Sturmian bounds for Li₂HeH₅¹²⁺ as a piece of the honeycomb lattice

Nuclei 1–8, of charges 3, 1, 1, 3, 1, 1, 1, 2, are fixed in the xy plane at (0,0), (0,2), (0,4), (0,6), (1,1), (1,3), (1,5) and (3,3), with x in units of 0.25 and y in units of 0.25√3. An electron in ℝ³, at distances r₁, …, r₈ from them, has H = −½Δ − 3/r₁ − 1/r₂ − 1/r₃ − 3/r₄ − 1/r₅ − 1/r₆ − 1/r₇ − 2/r₈ in atomic units. We enclose its ground energy E.

Bounds are rounded outwards (lower ones down, upper ones up), and the ratios Mv/v up for E's lower bound and down for its upper one. Gaps and percentages of −E come from the printed bounds.

The point group C₂v makes the sites within {1,4}, {2,3} and {5,7} equivalent. The table gives the distances Rᵢⱼ, the potential of the other charges Zⱼ, and ⟨H⟩ (rounded up) in each nucleus's own 1s orbital. Distances, overlaps and matrices are shown rounded, but used unrounded.
site | to 1 | to 2 | to 3 | to 4 | to 5 | to 6 | to 7 | to 8 | Σ Zⱼ/Rᵢⱼ | 1s energy
1 | 0 | 0.866 | 1.73 | 2.60 | 0.5 | 1.32 | 2.18 | 1.5 | 7.43 | −11.6
2 | 0.866 | 0 | 0.866 | 1.73 | 0.5 | 0.5 | 1.32 | 0.866 | 13.4 | −9.14
5 | 0.5 | 0.5 | 1.32 | 2.18 | 0 | 0.866 | 1.73 | 1 | 13.9 | −8.79
6 | 1.32 | 0.5 | 0.5 | 1.32 | 0.866 | 0 | 0.866 | 0.5 | 14.8 | −9.42
8 | 1.5 | 0.866 | 0.866 | 1.5 | 1 | 0.5 | 1 | 0 | 10.3 | −11.4
Site 1 gives E ≤ −11.6, and merging all 13 units of charge gives E ≥ −84.5.

In the inner product of −½Δ + k²/2, k/rᵢ = Σₙ Pᵢₙ/n, where Pᵢₙ projects on the n² Sturmians of shell n about site i (hydrogen orbitals, all with exponent k). So H ≥ −k²/2 exactly when K = Σ ZᵢPᵢₙ/n is at most k (Birman–Schwinger). Past shell N, replacing 1/n by 1/(N+1) raises K and gives a lower bound on E, while replacing it by 0 gives an upper bound. As Σₙ Pᵢₙ = 1, either leaves a finite matrix.

For N = 1, K ≤ 6.5 + ½Σ ZᵢPᵢ₁, and that sum's nonzero eigenvalues are those of Mᵢⱼ = S(Rᵢⱼ)Zⱼ, with the overlap S(R) = (1+kR)e^(−kR). For a positive v, the top one lies between the least and greatest (Mv)ᵢ/vᵢ (Collatz–Wielandt). At k = 8.1, S(0.5) = 0.088, S(0.866) = 0.0072, S(1) = 0.0028 and the rest are under 0.0005. Here are M, with its columns summed over equivalent sites, and a v:
M | 1,4 | 2,3 | 5,7 | 6 | 8 | v | Mv/v
1 | 3.000 | 0.007 | 0.088 | <0.001 | <0.001 | 1 | 3.096
2 | 0.022 | 1.007 | 0.088 | 0.088 | 0.014 | 1 | 1.220
5 | 0.264 | 0.088 | 1.000 | 0.007 | 0.006 | 1 | 1.365
6 | 0.002 | 0.176 | 0.014 | 1 | 0.176 | 1 | 1.368
8 | <0.001 | 0.014 | 0.006 | 0.088 | 2 | 1 | 2.109
So K ≤ 6.5 + 3.096/2 ≤ 8.1, and E ≥ −32.805.
For the upper bound, K ≥ Σ ZᵢPᵢ₁. At k = 3.5, S(0.5) = 0.478, S(0.866) = 0.195, S(1) = 0.136, S(1.32) = 0.055, S(1.5) = 0.033, S(1.73) = 0.016, S(2.18) = 0.0042 and S(2.60) = 0.0011. Here are M, with its columns summed over equivalent sites, and a v:
M | 1,4 | 2,3 | 5,7 | 6 | 8 | v | Mv/v
1 | 3.003 | 0.211 | 0.482 | 0.055 | 0.066 | 4 | 3.530
2 | 0.633 | 1.195 | 0.533 | 0.478 | 0.389 | 2 | 4.126
5 | 1.446 | 0.533 | 1.016 | 0.195 | 0.272 | 3 | 3.610
6 | 0.329 | 0.956 | 0.389 | 1 | 0.956 | 2 | 4.154
8 | 0.197 | 0.389 | 0.272 | 0.478 | 2 | 2 | 3.668
So K reaches 3.530 ≥ 3.5, and E ≤ −6.125.

More shells, with k tuned, give these bounds in interval arithmetic. Only functions invariant under C₂v are needed, as the ground state is positive.
N | functions | tail 13/(N+1) | lower | upper | gap/(−E) | time
1 | 5 | 13/2 | −32.1 | −6.3 | 191% | 20 ms
2 | 18 | 13/3 | −20.6 | −8.6 | 89% | 20 ms
3 | 44 | 13/4 | −16.4 | −10.5 | 44% | 20 ms
4 | 86 | 13/5 | −14.6 | −11.8 | 21% | 30 ms
6 | 236 | 13/7 | −13.72 | −13.19 | 3.9% | 70 ms
8 | 500 | 13/9 | −13.60 | −13.42 | 1.3% | 0.2 s
12 | 1498 | 1 | −13.553 | −13.506 | 0.35% | 2.0 s
13 | 1869 | 13/14 | −13.549 | −13.513 | 0.27% | 3.4 s
From N = 8 to 13 the gap falls like N^−3.3. The upper bound passes site 1's −11.6 by N = 4. An uncertified Ritz calculation in 371 Gaussians gives −13.535.

A cut only misprices the weight beyond it. Here, uncertified, are the N = 13 trial state's weights ⟨Pᵢₙ⟩ in percent, the Gaussians' ⟨1/rᵢ⟩ = −∂E/∂Zᵢ, and the same derivative of the N = 2 lower bound.
site | n=1 | 2 | 3 | 4 | 5 | 6 | 7 | n>7 | ⟨1/rᵢ⟩ | at N=2
1 | 7.8 | 9.0 | 14.0 | 19.4 | 20.4 | 14.0 | 6.4 | 9.0 | 0.984 | 4.05
2 | 19.7 | 32.2 | 26.6 | 11.4 | 4.4 | 2.1 | 1.5 | 2.1 | 1.57 | 2.07
5 | 13.6 | 20.6 | 24.6 | 19.6 | 10.4 | 4.4 | 2.4 | 4.4 | 1.31 | 2.32
6 | 35.2 | 35.7 | 14.9 | 7.2 | 3.7 | 0.9 | 0.8 | 1.6 | 1.93 | 2.04
8 | 21.1 | 31.5 | 25.3 | 11.1 | 5.8 | 2.0 | 1.1 | 2.1 | 1.59 | 2.04
So ⟨−½Δ⟩ ≈ −13.54 + 6×0.984 + 2×1.57 + 2×1.31 + 1.93 + 2×1.59 ≈ 3.2. Cutting only some sites from 8 shells to 2 drops the lower bound from −13.60 to −16.02 for {1,4} (18% of −E), −14.03 for {5,7} (3.2%), −14.02 for {8} (3.1%), −13.92 for {2,3} (2.4%) and −13.71 for {6} (0.81%).

Multiplying every length by t, at N = 8, with the nuclear repulsion U ≥ 67.31/t:
t | E | gap/(−E) | E + U at least
0.25 | [−35.210, −35.161] | 0.14% | 234
0.5 | [−22.520, −22.447] | 0.33% | 112
0.75 | [−16.85, −16.73] | 0.72% | 72.8
1 | [−13.60, −13.42] | 1.3% | 53.7
1.25 | [−11.56, −11.24] | 2.8% | 42.2
1.5 | [−10.37, −9.69] | 7.0% | 34.5
2 | [−9.39, −7.60] | 24% | 24.2
E rises with t (Lieb–Simon), so each row's lower bound holds out to the next, starting from −84.5 at t = 0. That keeps E + U above Li²⁺'s −4.5 for all t ≤ 2.